Band bottom of a body-centred tetragonal array of antidots with space group I4₁/a

A particle in the infinite continuum has H = −∇²/(4π²) + V. The cell is spanned by perpendicular vectors of lengths 1, 1 and 0.8, with the extra translation (1/2, 1/2, 1/2). With centres in fractional coordinates, V = 10 in balls of radius 0.12 centred at (0.05, 0.05, 1/4), (0.05, 0.55, 3/4), (0.2, 0.3, 0), (0.2, 0.8, 0), (0.3, 0.2, 1/2), (0.3, 0.7, 1/2), (0.45, 0.45, 1/4) and (0.45, 0.95, 3/4); and V = 0 elsewhere. Bound its least energy E₀.

Bounds are rounded outwards (lower ones down, upper ones up), and each term in a sum's upper bound is rounded up. Percentage widths come from the printed numbers.

The balls fill f = 16×(4π/3)×0.12³/0.8 ≈ 0.144765 of the cell. So ⟨V⟩ ≈ 1.44765, its variance is σ² ≈ 12.381, and 0 ≤ E₀ ≤ 1.448. Wave vectors are listed in the reciprocal basis, so exp(2πi G·r) is periodic for integers G = (h, j, l) with h + j + l even, and |G|² = h² + j² + 1.5625l². The ground state is periodic, and every wave but the constant has kinetic energy t = |G|² ≥ 2. Temple's bound is ⟨V⟩ − σ²/(2 − ⟨V⟩) ≥ −21.0, no better than min V. Capping all those t at 2 lowers H to 2 + V minus 2 times the projector on the constant. So E is a lower bound if 2 + V − E is positive, with harmonic mean at least 2. At E = 0.246 that mean is 1/(0.144765/11.754 + 0.855235/1.754) ≈ 2.0004.

The Fourier coefficients are V(G) = V f F S, where F = 3(sin x − x cos x)/x³ at x = 2π|G| × radius, and S is the mean of exp(−2πi G·r) over the centres. Let w sum |V(G)|² over a set of equivalent G, so that by Parseval the w total σ². Among the first shells, it vanishes for (1, 1, 0), (2, 0, 0), (0, 0, 2) and (1, 1, 2). Off the constant, H ≥ t, so by the Schur complement any E below 2 with Σ w/(t − E) ≤ ⟨V⟩ − E is a lower bound. Try E = 0.012, with F and w calculated from unrounded values:

G | count | t | x | F | S | w | w/(t − 0.012) ≤
(1, 0, 1) | 8 | 2.5625 | 1.21 | 0.862 | 0.155 | 0.2972 | 0.1166
(2, 1, 1) | 8 | 6.5625 | 1.93 | 0.673 | −0.405 | 1.2438 | 0.1899
(1, 2, 1) | 8 | 6.5625 | 1.93 | 0.673 | 0.155 | 0.1815 | 0.0278
(2, 2, 0) | 4 | 8 | 2.13 | 0.613 | 0.655 | 1.350 | 0.1691

The remaining 9.3085, or 75% of σ², has t ≥ 10 and adds at most 0.9320. The total, 1.4354, is under ⟨V⟩ − E ≥ 1.4356, so E₀ ≥ 0.012, which is worse than 0.246.

Now keep all waves below t = Λ, and write [g] for a function's matrix in them. Schur's bound subtracts ([V²] − [V]²)/(Λ − E) from [V]. Capping the kinetic energy at Λ replaces [V] by [1/(Λ + V − E)]⁻¹ − Λ + E, since a positive g is at least [1/g]⁻¹. Either way, E is a lower bound if t plus that matrix has no eigenvalue below E.

waves | Λ | Ritz (upper) | Schur | capped | width/(⟨V⟩ − E₀) | time
1 | 2 | 1.45 | −1.81 | 0.24 | 195% | 3 ms
17 | 6.25 | 1.31 | −0.38 | 0.56 | 121% | 3 ms
47 | 10 | 1.03 | 0.41 | 0.69 | 55% | 6 ms
167 | 22.25 | 0.838 | 0.752 | 0.772 | 11% | 28 ms
369 | 38.6 | 0.836 | 0.788 | 0.796 | 6.4% | 0.2 s
995 | 72 | 0.826 | 0.809 | 0.810 | 2.6% | 2.2 s

So 0.810 ≤ E₀ ≤ 0.826. The table's percentages take ⟨V⟩ − E₀ as 0.62165. From 167 waves on, the width falls about as Λ^−1.2. The Ritz state has kinetic energy 0.36, and 4.6% of its weight in the balls, which fill 14%.

Second-order perturbation theory has Σw/t ≈ 0.1160 + 0.1895 + 0.0277 + 0.1688, plus at most 0.9309. Its energy, in [0.014, 0.946], isn't placed on either side of E₀ by these bounds.

At other strengths:

V scaled by | ⟨V⟩ | capped, one wave | E₀ from 369 waves
−1 | −1.448 | −8.347 | [−3.30, −3.15]
0.25 | 0.362 | 0.167 | [0.3029, 0.3070]
1 | 1.448 | 0.246 | [0.796, 0.836]
4 | 5.791 | 0.277 | [1.31, 1.52]